One proton and three neutrons in the 0d5/2 shell with J = 0 and J = 1 pairing: bounds on the lowest I = 5, T = 1 level

One proton and three neutrons occupy one j = 5/2 orbit, a finite basis of 12 states, as in the simplest model of ²⁰F on a ¹⁶O core. In MeV,
H = −n₀ − 0.5 n₁,
where n_J counts the pairs of angular momentum J = 0, …, 5 (isospin 1 for even J, 0 for odd). Bound E, the lowest of the two levels with total spin I = 5 and isospin T = 1.

After allowing for any numerical error, bounds are rounded outwards (lower ones down, upper ones up). Gaps and percentages come from the printed numbers.

⟨H⟩ depends only on the mean n_J ≥ 0, so minimizing it under any conditions that every state obeys bounds E from below. There are 4·3/2 = 6 pairs, so E ≥ 6·(−1) = −6. Written as a sum over pairs, T² fixes Y = n₀ + n₂ + n₄ at T(T + 1)/2 + 3·4·2/8 = 4. Likewise I² fixes X = 2 n₁ + 6 n₂ + 12 n₃ + 20 n₄ + 30 n₅ at I(I + 1) + 4·2·j(j + 1) = 30 + 70 = 100. These sum rules give −2.00, at n₀ = 2, n₄ = 2 and n₅ = 2.

The square of the rank-k multipole operator (k = 2, …, 5) can't be negative. Recoupled into pairs, it is G_k = 4 + 2 Σ R_k(J) n_J ≥ 0, with R_k(J) = −6(−1)^J{5/2 5/2 J; 5/2 5/2 k} (a 6j symbol). The isovector one (k ≥ 1) is G′_k = 12 + 2 (Σ_(J even) − 3 Σ_(J odd)) R_k(J) n_J ≥ 0. The SO(5) quasi-spin Casimir gives n₀ = [(4 − v)(14 − v)/4 + t(t + 1) − 2]/6 at seniority v and reduced isospin t. State counting allows (v, t) = (2, 0) and (4, 1), with n₀ = 2/3 and 0, so n₀ ≤ 2/3.

Of these 10 inequalities the minimum violates three. Each step imposes the violated one that raises the bound most. Bounds come from the unrounded minima.
1. Imposing n₀ ≤ 2/3 gives E ≥ −1.15, at n₀ = 2/3, n₁ = 20/21, n₄ = 10/3 and n₅ = 22/21. In its place, G₃ (which was −1.3) would give −1.63 and G₅ (which was −0.087) would give −1.99.
2. G₃ = 4 − (210 n₀ + 66 n₁ − 87 n₂ − 79 n₃ + 95 n₄ − 25 n₅)/105 is −44/63 there. Imposing G₃ ≥ 0 gives E ≥ −1.07, at n₀ = 2/3, n₁ = 72/91, n₂ ≈ 0.322, n₄ = 274/91 and n₅ = 110/91.
Now all 10 hold. The linear program's multipliers give a certificate, in which no term after the first is negative in this sector. Using Σ n_J = 6,
H = −290/273 + (18/91) n₃ + (107/182) (2/3 − n₀) + (3/26) G₃ + (25/91) (Y − 4) + (1/70) (X − 100) ≥ −290/273.
Leaving out one group at a time, the linear program falls to −1.63 without seniority and to −1.15 without the odd-rank G_k, and can spare the G′_k or the even-rank G_k.

Trial states in this sector bound E from above. One of greatest G₂, with n_J ≈ 0.56, 0.29, 1.25, 0.17, 2.19, 1.53, gives E ≤ −0.70. The best I = 5, T = 1 vector in 4 determinants (3 ms), with n_J ≈ 0.63, 0.18, 1.20, 0.31, 2.17, 1.51, gives E ≤ −0.72. The best vector's excess of 0.35 MeV over −1.07 comes from the certificate's terms (multiplier times value in the unrounded state), led by (3/26)·2.24 for G₃ (74%), (18/91)·0.307 for n₃ (17%) and (107/182)·0.0317 for (2/3 − n₀) (5%). The other 4% is rounding.

For O of the form a†a†a† (T1) or a†a†a (T2), the three-body terms of O†O + OO† ≥ 0 cancel, which leaves 25 matrix conditions on the n_J, of size ≤ 6. Step 2 violates three, above all T2 at rank 1/2 and isospin 1/2. That one implies −84 n₀ − 92 n₁ + 182 n₂ + 233 n₃ − 54 n₄ + 29 n₅ ≥ 0, where step 2 has −198, and this cut alone gives −0.90. With all 25, a minimum (uncertified) has n_J ≈ 0.67, 0.44, 1.03, 0.00, 2.30, 1.56.
conditions | E ≥ | gap | time
sum rules | −2.00 | 128% | <1 ms
linear program | −1.07 | 35% | <1 ms
+ T1 | −1.07 | 35% | 10 ms
+ T2 | −0.89 | 17% | 30 ms
Gaps to the upper bound are shares of the 1 MeV spread of the pair energies. So −0.89 ≤ E ≤ −0.72 MeV, with the lower bound from the T2 row, whose own certificate isn't printed.

Nearby spins have these numbers of levels, two lower bounds and upper bound.
I | levels | linear program | + T1, T2 | E ≤
1 | 2 | −1.47 | −1.27 | −1.17
2 | 2 | −1.61 | −1.46 | −1.08
3 | 3 | −1.32 | −1.14 | −0.84
4 | 2 | −1.41 | −1.27 | −1.19
5 | 2 | −1.07 | −0.89 | −0.72
6 | 1 | −0.50 | −0.24 | 0.01
7 | 1 | −0.25 | −0.05 | 0.01
The lowest T = 1 level lies at or below −1.19. Run on all 7 possible spins, the linear program leaves I ≤ 4 for it, the least bound among the rest being −1.07 at I = 5. Adding T1 and T2 leaves I = 1, 2 or 4, the least bound among the rest being −1.14 at I = 3.